Bose–Hubbard model on the kagome bilayer at filling 1

Each site of the infinite kagome bilayer (one layer directly above the other) holds any number of bosons, n = b†b. A site has 4 in-plane bonds and 1 interlayer bond.
H = −Σ_in-plane K_ij − 2 Σ_interlayer K_ij + Σ u_i, with K_ij = b_i†b_j + h.c. and u = 4n(n − 1).
Bound e, the lowest energy per site at mean density ⟨n⟩ = 1.

Bounds and percentage ranges are rounded outwards (lower ends down, upper ends up). Gaps and other percentages come from the printed numbers.

Anderson's bound writes H as a sum of overlapping cluster Hamiltonians h, each at least its lowest level. Single bonds need no chemical potential here. Each h conserves N = Σ n, so small N can be diagonalized (levels at or near the minimum are rounded down, to certified floors). For the tail of large N, h is bounded by a sum of one-site floors, since ±K_ij ≤ n_i + n_j.
An in-plane bond has h = −K₁₂ + (1/6)(u₁ + u₂). On |1, 1⟩, |2, 0⟩ (symmetrized) it is [0, −2; −2, 4/3]. For N = 0…3 the lowest levels are 0, −1, −1.4416, −1.239. For whole n the floor is (2/3)n² − (5/3)n ≥ 0.6n − 28/15 on each end, so h ≥ 0.6N − 56/15, which is at least −1.3334 from N = 4 on.
An interlayer bond has 2 times the h of an in-plane bond.
So e ≥ 2 × (−1.4416) + 1/2 × (−2.8832) ≥ −4.325.

For the star of bonds around a site, let h be 0.57u − 0.12n at the centre, plus the mean of 0.28u + 0.53n − 2K over its 4 in-plane neighbours, plus 0.15u + 0.2n − K for its interlayer neighbour. For N = 0…9 the lowest levels are 0, −1.399, −2.094, −2.533, −2.804, −2.936, −2.9363, −2.805, −2.543, −2.153, and none is below −1.637 from there to N = 12. For whole n the floor is 2.28n² − 5.4n ≥ 0.7n − 3.82 on the centre, 0.28n² − 0.6475n ≥ 0.7n − 1.575 on each of 4 tips and 0.6n² − 1.4n ≥ 0.7n − 1.8 on one tip, so h ≥ 0.7N − 11.92, which is at least −2.82 from N = 13 on. The stars add up to H with u replaced by u + 0.61n, so e ≥ −0.61 − 2.9363 ≥ −3.547.

Trial states bound e from above. The best Gutzwiller product of one-site states that was found has probabilities P(0), P(1), … ≈ 0.239, 0.545, 0.195, 0.020, 0.001, <0.001, … with |⟨b⟩| = 0.94. From its unrounded amplitudes, on-site energy 2.095 and hopping −5.3 give e ≤ −3.205. Products of clusters of 2 sites, holding all the interlayer bonds, give −3.248. Those of 4 sites, holding 1/4 of the in-plane bonds and all the interlayer bonds, give −3.262.

In the table, a cluster's bonds first have equal weights within a class, each with its share of its ends. Then each u, n and bond gets its own weight. The chemical potential is optimized for every entry. Sectors up to the listed N (lower for a row's smaller clusters) are certified one by one, on symmetric states, which hold the lowest level by Perron–Frobenius. A star's rim is the bonds among its tips. Gaps from the reweighted bounds to −3.262 are relative to T = 5.30, the size of the hopping energy in the cluster product.
clusters | sites | N ≤ | states in the largest sector | e ≥ (equal) | e ≥ (reweighted) | gap | seconds
bonds | 2, 2 | 24 | 13 | −4.325 | −4.325 | 20% | 0.3
triangles + interlayer bonds | 3, 2 | 7 | 8 | −4.047 | −4.034 | 15% | 0.09
4-rings | 4 | 8 | 45 | −3.777 | −3.777 | 9.7% | 0.07
stars | 6 | 12 | 603 | −3.555 | −3.547 | 5.4% | 0.8
stars with their rims | 6 | 12 | 1092 | −3.599 | −3.547 | 5.4% | 0.9

Once averaged over the lattice's symmetries, a state has the same ⟨n⟩, ⟨u⟩ and ⟨K⟩ throughout each class, and reweighting exploits that. The optimum of the equally weighted stars has these uncertified averages:
part | averages | its best share of the class's u or K
α: 1 site of degree 5 | ⟨n⟩ = 1.00, ⟨u⟩ = 1.96 | 0.57
β: 4 sites of degree 1 | ⟨n⟩ = 1.00, ⟨u⟩ = 1.74 | 0.28
γ: 1 site of degree 1 | ⟨n⟩ = 1.01, ⟨u⟩ = 1.84 | 0.15
4 in-plane bonds α–β | ⟨K⟩ = 1.79 | 1.00
1 interlayer bond α–γ | ⟨K⟩ = 1.85 | 1.00
After reweighting, ⟨u⟩ = 1.88 on sites, ⟨K⟩ = 1.79 on in-plane bonds and ⟨K⟩ = 1.84 on interlayer bonds. Leaving the weights of n or of u unoptimized gives −3.551 or −3.555. With all weights free, also making equivalent sites agree on every P(n) up to n = 4 adds nothing visible. At the reweighted optimum (−3.547) the 6-site cluster has N = 6, and P(n) ≈ 0.220, 0.576, 0.190, 0.014, <0.001, … on a site of degree 5, against 0.234, 0.552, 0.194, 0.019, 0.001, <0.001, … in the cluster product. Thus −3.547 ≤ e ≤ −3.262, and the Gutzwiller bound is too high by 1.0% to 6.5% of T.

With the hopping scaled by s, using reweighted stars:
s | e ≥ | Gutzwiller e ≤ | its largest |⟨b⟩|
1/4 | −0.198 | −0.008 | 0.37
1/2 | −1.027 | −0.759 | 0.83
3/4 | −2.225 | −1.917 | 0.91
5/4 | −4.925 | −4.555 | 0.96
3/2 | −6.335 | −5.943 | 0.97
2 | −9.211 | −8.782 | 0.98
As e is concave in s, the true hopping energy at s = 1 is at least (−9.211 + 3.262)/1 = −5.949 and at most (−3.262 + 1.027)/0.5 = −4.47.